Barta and Temple with polynomials for a quadratic potential in a ball

A particle in the unit ball, with ψ = 0 on the boundary, has H = −∇² + V with V = 20r² (ħ²/2m = 1). E₀ is its lowest energy with angular momentum ℓ = 1. Enclose E₀.

Bounds are rounded outwards (lower ones down, upper ones up), the second level without V is rounded down, and energy variances are rounded up. Gaps and percentages come from the rounded numbers as printed.

Writing ψ = rYf(r), with Y a spherical harmonic, makes f a radial function in 5 dimensions, with ∇²f = f″ + 4f′/r and weight r⁴.

If f > 0 inside, Barta's inequality gives E₀ ≥ inf U, where U = Hf/f.

For f = (1 − r²)(1 − 5r²/9) = 1 − 14r²/9 + 5r⁴/9, Hf = 140/9 + 40r²/9 − 280r⁴/9 + 100r⁶/9, and
  (9 − 5r²)(U − 140/9) = 2320r²/9 − 100r⁴ = r²(2320/9 − 100r²) ≥ 0
so E₀ ≥ 140/9 > 15.55.

For f = (1 − r²)(1 − 3r²/2 + 5r⁴/6) = 1 − 5r²/2 + 7r⁴/3 − 5r⁶/6, Hf = 25 − 136r²/3 − 5r⁴ + 140r⁶/3 − 50r⁸/3, and
  (1 − r)(1 + r)(6 − 9r² + 5r⁴)(U − 24) = 6 + 88r² − 366r⁴ + 400r⁶ − 100r⁸ = (r² − 5/8)²[r²(275 − 100r²) + 237/16] + 2(r² − 29/128)² + 911/8192 ≥ 0
so E₀ ≥ 24.

Without V the second level of this sector is j² > 59, with j the second zero of the Bessel function of order 3/2. As
  V = 20r² ≥ 0
H's second level is E₁ ≥ 59 = ρ. If E₁ ≥ ρ, then (H − E₀)(H − ρ) ≥ 0, so a state of mean energy η < ρ and variance σ² gives Temple's bounds η − σ²/(ρ − η) ≤ E₀ ≤ η.

For f = 1 − 7r²/4 + 3r⁴/4, (H − 28)f = −21/2 + 48r² − 56r⁴ + 15r⁶. Averaging over the normalized measure, ⟨rⁿ⟩ = 5/(n + 5). Then
  ‖f‖² = ⟨1 − 7r²/2 + 73r⁴/16 − 21r⁶/8 + 9r⁸/16⟩ = 1 − 5/2 + 365/144 − 105/88 + 45/208 = 149/2574
  (f, (H − 28)f) = ⟨−21/2 + 531r²/8 − 1183r⁴/8 + 149r⁶ − 273r⁸/4 + 45r¹⁰/4⟩ = −21/2 + 2655/56 − 5915/72 + 745/11 − 105/4 + 15/4 = −41/2772
  ‖(H − 28)f‖² = ⟨441/4 − 1008r² + 3480r⁴ − 5691r⁶ + 4576r⁸ − 1680r¹⁰ + 225r¹²⟩ = 441/4 − 720 + 5800/3 − 28455/11 + 1760 − 560 + 1125/17 = 6601/2244
so η = 28 + (−41/2772)/(149/2574) = 57875/2086 and σ² = (6601/2244)/(149/2574) − (533/2086)² < 50.8. Thus E₀ ≥ 57875/2086 − 50.8/(59 − 57875/2086) > 26.11.

So 26.11 ≤ E₀ ≤ 27.75, a gap of 8.0% of the kinetic energy (20.5). Numerically (uncertified) E₀ ≈ 27.357. On the same scale the lower bounds 15.55, 24.00 and 26.11 miss it by 58%, 16% and 6.1%, and the upper by 1.9%.